Two strictly correlated electrons in a triple dot

In continuous three-dimensional space, the density ρ is a sum of normalized Gaussians ∝ exp(−a|r − R|²) with centres R on the z axis: weight 0.8 with a = 1 at z = 0, weight 0.4 with a = 2 at z = 4 and weight 0.8 with a = 1 at z = 5.5. At distance d the two electrons repel with 1/d. V is the least mean repulsion of any plan, a joint distribution of their positions with density ρ.

Bounds on V are rounded outwards (lower ones down, upper ones up). Percentages come from the printed numbers.

Let s be the distance from the z axis. Each electron has ⟨z⟩ = 3, a variance of 6.75 in z, and ⟨s²⟩ = 0.900. The mean d² is at most 4(6.75 + 0.900), which would need a fixed centre of mass. As 1/d is falling and convex in d², V ≥ 0.1807, which misses by 13% of V (in percentages, the best upper bound below stands for V). Independent electrons would repel by 0.496 (uncertified).

Putting them on opposite sides of the axis keeps ρ and maximizes d² = (z − z′)² + (s + s′)², which leaves a transport problem in the half-plane of (z, s). On a mesh, a plan that pairs cells gives an upper bound. A bilinear Kantorovich potential with u(r) + u(r′) ≤ 1/d everywhere gives V ≥ ∫ρu. Both allow for the curvature of 1/d, at most 2/d³, inside the cells, and for the density beyond the mesh.
cells | V ≥ | V ≤ | gap/V | time
18×6 | 0.1901 | 0.2096 | 9.4% | 0.1 s
30×10 | 0.2037 | 0.2080 | 2.1% | 0.3 s
48×16 | 0.20622 | 0.20747 | 0.60% | 2 s
72×24 | 0.20682 | 0.20731 | 0.24% | 17 s
108×36 | 0.207017 | 0.207228 | 0.10% | 130 s

Moving the dots, with their shapes fixed (72×24 cells):
centres | V ≥ | V ≤
0, 1, 1.375 | 0.4160 | 0.4175
0, 2, 2.75 | 0.3222 | 0.3232
0, 6, 8.25 | 0.1520 | 0.1524

The rest is uncertified, from the finest mesh. For an electron at a given z, the table has the density per unit length, the mean number to its left, its partner's mean position and distance, u on and off the axis, and half the Hartree potential on the axis, which an independent partner would give. Only the potentials' slopes are comparable.
z | per length | number to the left | partner's z | distance | u, s = 0 | u, s = 0.8 | ½v_H
−1 | 0.17 | 0.06 | 4.1 | 5.3 | −0.013 | −0.016 | 0.44
0 | 0.45 | 0.40 | 5.1 | 5.4 | 0.022 | 0.018 | 0.57
1 | 0.17 | 0.74 | 5.9 | 5.3 | 0.056 | 0.051 | 0.49
2 | 0.01 | 0.80 | 6.1 | 4.5 | 0.097 | 0.089 | 0.41
3 | 0.04 | 0.81 | 6.3 | 3.6 | 0.160 | 0.144 | 0.48
4 | 0.37 | 1.01 | 0.6 | 4.9 | 0.212 | 0.205 | 0.68
5 | 0.39 | 1.38 | 0.3 | 5.2 | 0.177 | 0.172 | 0.69
6 | 0.35 | 1.81 | 1.6 | 4.8 | 0.143 | 0.140 | 0.58

The plan has a correlation coefficient of −0.63 along the axis and −0.90 across it. Its mean d² is 25.365, against the limit of 30.6, and d has mean 4.9780 and spread 0.76. With 0.80 electrons below z = 2, both lie on one side of it with probability 0.20; the least possible is 0.20, and independence gives 0.52.